Effective mass along ∇x from the ground state's density, in a simple cubic lattice with space group Pn3̄m

In the infinite continuum, H = −∇² + (∇²√ρ)/√ρ has ground state √ρ, where

ρ = 1 − 0.2 C₁ + 0.08 C₂ − 0.3 C₃
C₁ = cos x cos y cos z
C₂ = cos 2x + cos 2y + cos 2z
C₃ = cos 2x sin y sin z + cyclic

For small k along ∇x the lowest band is φ|k|². Bound φ = m/m*, which is also a mean-field condensate's superfluid fraction at this density. “+ cyclic” adds the two images, under x → y → z → x, of all the terms before it in its sum.

Bounds are rounded outwards (lower ones down, upper ones up). Percentages come from the printed numbers.

For periodic u, the state √ρ exp(iκ(x + u)) has energy κ²J, where J = ⟨ρ|∇(x + u)|²⟩ is a mean over the cell. The best u is exact to order κ², so φ = min J. Subdividing the cell proves 0.41 ≤ ρ ≤ 1.67, so φ ≥ 0.41. By Cauchy–Schwarz, any conserved current also gives a lower bound. A uniform one gives φ ≥ 1/⟨1/ρ⟩ ≥ 0.94, and straight streamlines (Leggett) the mean of each line's harmonic mean, φ ≥ 0.95. At fixed x, ρ averages to 1 + 0.08 cos 2x, so the best u(x) gives the harmonic mean of that, φ ≤ 0.997.

Any u has a residual r = ∇·ρ∇(x + u), and correcting it would lower J by exactly ⟨r (−∇·ρ∇)⁻¹ r⟩. Replacing ρ there by its extremes puts the minimum between J − R/0.41 and J − R/1.67, where R = ⟨r (−∇²)⁻¹ r⟩. These 30 waves are needed, with −∇²f = tf:

wave | t | mean square
f₁ = sin x cos y cos z | 3 | 1/8
f₂ = sin 2x | 4 | 1/2
f₃ = sin 2x sin y sin z | 6 | 1/8
f₄ = cos x cos 2y sin z + cos x sin y cos 2z | 6 | 1/4
f₅ = cos x sin y + cos x sin z | 2 | 1/2
f₆ = sin 2y cos z + cos y sin 2z | 5 | 1/2
f₇ = sin 2x cos 2y + sin 2x cos 2z | 8 | 1/2
f₈ = cos 2x sin 2y cos z + cos 2x cos y sin 2z | 9 | 1/4
f₉ = sin x sin 2y sin 2z | 9 | 1/8
f₁₀ = cos 3x sin y + cos 3x sin z | 10 | 1/2
f₁₁ = cos x sin 3y + cos x sin 3z | 10 | 1/2
f₁₂ = sin 3x cos y cos z | 11 | 1/8
f₁₃ = sin x cos 3y cos z + sin x cos y cos 3z | 11 | 1/4
f₁₄ = sin 2x cos 2y cos 2z | 12 | 1/8
f₁₅ = cos 3y sin 2z + sin 2y cos 3z | 13 | 1/2
f₁₆ = cos 3x cos 2y sin z + cos 3x sin y cos 2z | 14 | 1/4
f₁₇ = sin 2x sin 3y sin z + sin 2x sin y sin 3z | 14 | 1/4
f₁₈ = cos x sin 3y cos 2z + cos x cos 2y sin 3z | 14 | 1/4
f₁₉ = sin 4x | 16 | 1/2
f₂₀ = sin 3x sin 2y sin 2z | 17 | 1/8
f₂₁ = cos 2x cos 3y sin 2z + cos 2x sin 2y cos 3z | 17 | 1/4
f₂₂ = sin 4x sin y sin z | 18 | 1/8
f₂₃ = cos 3x sin 3y + cos 3x sin 3z | 18 | 1/2
f₂₄ = cos x cos 4y sin z + cos x sin y cos 4z | 18 | 1/4
f₂₅ = sin 4x cos 2y + sin 4x cos 2z | 20 | 1/2
f₂₆ = sin 2x cos 4y + sin 2x cos 4z | 20 | 1/2
f₂₇ = cos 3x sin 3y cos 2z + cos 3x cos 2y sin 3z | 22 | 1/4
f₂₈ = sin 2x sin 3y sin 3z | 22 | 1/8
f₂₉ = sin 4x cos 2y cos 2z | 24 | 1/8
f₃₀ = sin 2x cos 4y cos 2z + sin 2x cos 2y cos 4z | 24 | 1/4

∇x·∇C₁ = −f₁, ∇x·∇C₂ = −2 f₂ and ∇x·∇C₃ = −2 f₃ + f₄. So u = 0 has r = 0.2 f₁ − 0.16 f₂ + 0.6 f₃ − 0.3 f₄ and R = 0.2²×(1/8)/3 + 0.16²×(1/2)/4 + 0.6²×(1/8)/6 + 0.3²×(1/4)/6 ≈ 0.01612, giving 0.960 ≤ φ ≤ 0.991. Next vary u in f₁, f₂, f₃ and f₄.

−∇·(C₁∇f₁) = (1/4) f₂ + (1/2) f₇ + (3/4) f₁₄
−∇·(C₂∇f₁) = (1/2) f₁ + (5/2) f₁₂ + (5/2) f₁₃
−∇·(C₃∇f₁) = (1/8) f₆ − (3/8) f₈ − (3/8) f₉ + (5/8) f₁₅ + (7/8) f₂₀ − (7/8) f₂₁
−∇·(C₁∇f₂) = f₁ + 3 f₁₂
−∇·(C₂∇f₂) = 4 f₇ + 4 f₁₉
−∇·(C₃∇f₂) = f₄ − 3 f₁₆ + 4 f₂₂
−∇·(C₁∇f₃) = (3/4) f₉ + (5/4) f₂₀
−∇·(C₂∇f₃) = −4 f₃ + 4 f₁₇ + 5 f₂₂
−∇·(C₃∇f₃) = (3/8) f₄ − (1/8) f₅ + (5/8) f₁₀ + (5/8) f₁₁ − (7/8) f₁₆ − (7/8) f₁₈ + f₁₉ − (9/8) f₂₃ − (5/4) f₂₅ + (11/8) f₂₇ + (3/2) f₂₉
−∇·(C₁∇f₄) = (1/2) f₆ + (3/4) f₈ + f₁₅ + (5/4) f₂₁
−∇·(C₂∇f₄) = f₅ + 4 f₁₆ + 4 f₁₈ + 5 f₂₄
−∇·(C₃∇f₄) = (1/2) f₂ + (3/4) f₃ + (3/8) f₄ − (1/8) f₅ − (1/2) f₇ − (5/8) f₁₀ + (5/8) f₁₁ + (7/8) f₁₆ − (7/4) f₁₇ − (7/8) f₁₈ + (9/8) f₂₃ + (5/4) f₂₆ − (11/8) f₂₇ + (11/4) f₂₈ − (3/2) f₃₀

With coefficients c₁, c₂, c₃ and c₄, J = 1 − 0.05 c₁ + 0.16 c₂ − 0.15 c₃ + 0.15 c₄ + 0.38 c₁² − 0.05 c₁c₂ + 2 c₂² − 0.15 c₂c₄ + 0.71 c₃² − 0.05625 c₃c₄ + 1.471875 c₄². Near its minimum, u = 0.06 f₁ − 0.04 f₂ + 0.1 f₃ − 0.05 f₄ has J ≈ 0.983549 and
r = 0.0096 f₁ − 0.0045 f₂ + 0.02075 f₃ − 0.006375 f₄ + 0.002125 f₅ − 0.00275 f₆ + 0.0263 f₇ − 0.01425 f₈ + 0.00825 f₉ + 0.028125 f₁₀ + 0.009375 f₁₁ − 0.036 f₁₂ − 0.012 f₁₃ + 0.009 f₁₄ + 0.00125 f₁₅ + 0.012625 f₁₆ − 0.00575 f₁₇ + 0.002875 f₁₈ + 0.0428 f₁₉ + 0.04075 f₂₀ − 0.02825 f₂₁ − 0.088 f₂₂ − 0.050625 f₂₃ + 0.02 f₂₄ − 0.0375 f₂₅ − 0.01875 f₂₆ + 0.061875 f₂₇ − 0.04125 f₂₈ + 0.045 f₂₉ + 0.0225 f₃₀.
Then R ≈ 0.000460 (its largest parts being 15% from f₂₃, 12% from f₁₉ and 12% from f₂₂), so 0.98242 ≤ φ ≤ 0.98328. The best u has the symmetry of ∇x·∇ρ, and all such waves up to a cutoff give:

symmetrized waves in u | J ≤ | φ ≥ | φ ≤ | width/(1 − φ) | time
6 with t ≤ 6 | 0.98353 | 0.98238 | 0.98325 | 5.1% | 0.9 ms
14 with t ≤ 12 | 0.98342 | 0.98252 | 0.98320 | 4.0% | 0.9 ms
32 with t ≤ 21 | 0.98308 | 0.98286 | 0.98303 | 1.0% | 1 ms
73 with t ≤ 38 | 0.982990 | 0.982970 | 0.982986 | 0.094% | 2 ms
161 with t ≤ 67 | 0.98298081 | 0.98298005 | 0.98298063 | 0.0034% | 4 ms
358 with t ≤ 116 | 0.98298044 | 0.98298042 | 0.98298044 | 0.00012% | 9 ms

So 1.01731424 ≤ m*/m ≤ 1.01731427. Second order in ρ − 1 gives 1 − 0.01612, which is provably too high, by about 5.3% of 1 − φ.

Changing the modulation gives:

ρ | second order | certified φ
1 − 0.1 C₁ + 0.04 C₂ − 0.15 C₃ | 0.9960 | [0.9958, 0.9959]
1 + 0.08 C₂ − 0.3 C₃ | 0.9856 | [0.9845, 0.9846]
1 − 0.2 C₁ − 0.3 C₃ | 0.9871 | [0.9869, 0.9870]
1 − 0.2 C₁ + 0.08 C₂ | 0.9951 | [0.9952, 0.9953]